Where the heavier nuclei go in HeH₅⁶⁺ as a piece of the triangular lattice

Sites 1–6 are fixed in the xy plane at (0,1), (1,0), (1,2), (2,1), (2,3) and (3,2), with x in units of 0.55 and y in units of 0.55√3. Arrangement I has He on 1; II has He on 2; III has He on 3. The other sites hold protons. An electron in ℝ³ has H = −½Δ − Σ Zᵢ/rᵢ in atomic units, Zᵢ being the 6 charges and rᵢ its distances to them. How do I, II and III rank by the ground energy E, and by E + U with the nuclear repulsion U?

Bounds are rounded outwards (lower ones down, upper ones up). Differences and the percentage come from the printed bounds.

First, each one's point group, its repulsion, and the upper bound from an atomic orbital exp(−Zᵢrᵢ) on the best site:
I (Cs): U = 12/1.1 + 4/√3.63 + 3/2.2 + 1/√8.47 is in [14.7157, 14.7158]. Site 1 feels the potential 3/1.1 + 1/1.91 + 1/2.2 ≈ 3.71, and gives E ≤ −5.59.
II (Cs): U = 11/1.1 + 4/√3.63 + 3/2.2 + 2/√8.47 is in [14.1503, 14.1504]. Site 2 feels the potential 2/1.1 + 1/1.91 + 1/2.2 + 1/2.91 ≈ 3.14, and gives E ≤ −5.06.
III (Cs): U = 13/1.1 + 4/√3.63 + 2/2.2 + 1/√8.47 is in [15.1703, 15.1704]. Site 3 feels the potential 4/1.1 + 1/1.91 ≈ 4.16, and gives E ≤ −6.01.

By Lieb's monotonicity theorem, E can't fall if none of the 15 distances shrinks. No matching of equal nuclei does that for any two of I, II and III.

Write E = −k²/2. Relative to −½Δ + k²/2, each k/rᵢ has the eigenvalue 1/n on the nth shell of Sturmians (hydrogen orbitals with exponent k) about its site. Raising these to 1/(N+1) past shell N can only strengthen the attraction, and dropping them only weaken it, so finite matrices enclose E (Birman–Schwinger). The table has these enclosures, and how many of the 3 pairs they order.
N | I | II | III | by E | by E+U | time
2 | [−7.09, −4.35] | [−6.97, −4.06] | [−7.18, −4.54] | 0 | 0 | 40 ms
4 | [−6.14, −5.71] | [−5.81, −5.35] | [−6.39, −6.01] | 1 | 0 | 60 ms
6 | [−6.05, −5.93] | [−5.70, −5.58] | [−6.309, −6.217] | 3 | 3 | 0.1 s
8 | [−6.025, −5.979] | [−5.673, −5.624] | [−6.291, −6.250] | 3 | 3 | 0.6 s
10 | [−6.017, −5.991] | [−5.665, −5.638] | [−6.285, −6.261] | 3 | 3 | 2.3 s

With the best bounds above, the differences in E are I − III in [0.244, 0.294] and II − I in [0.326, 0.379]. So III < I < II. The widest enclosure is 4.5% of the least difference between III and II, 0.596. The differences in E + U are I − II in [0.186, 0.240] and III − I in [0.160, 0.211]. So II < I < III.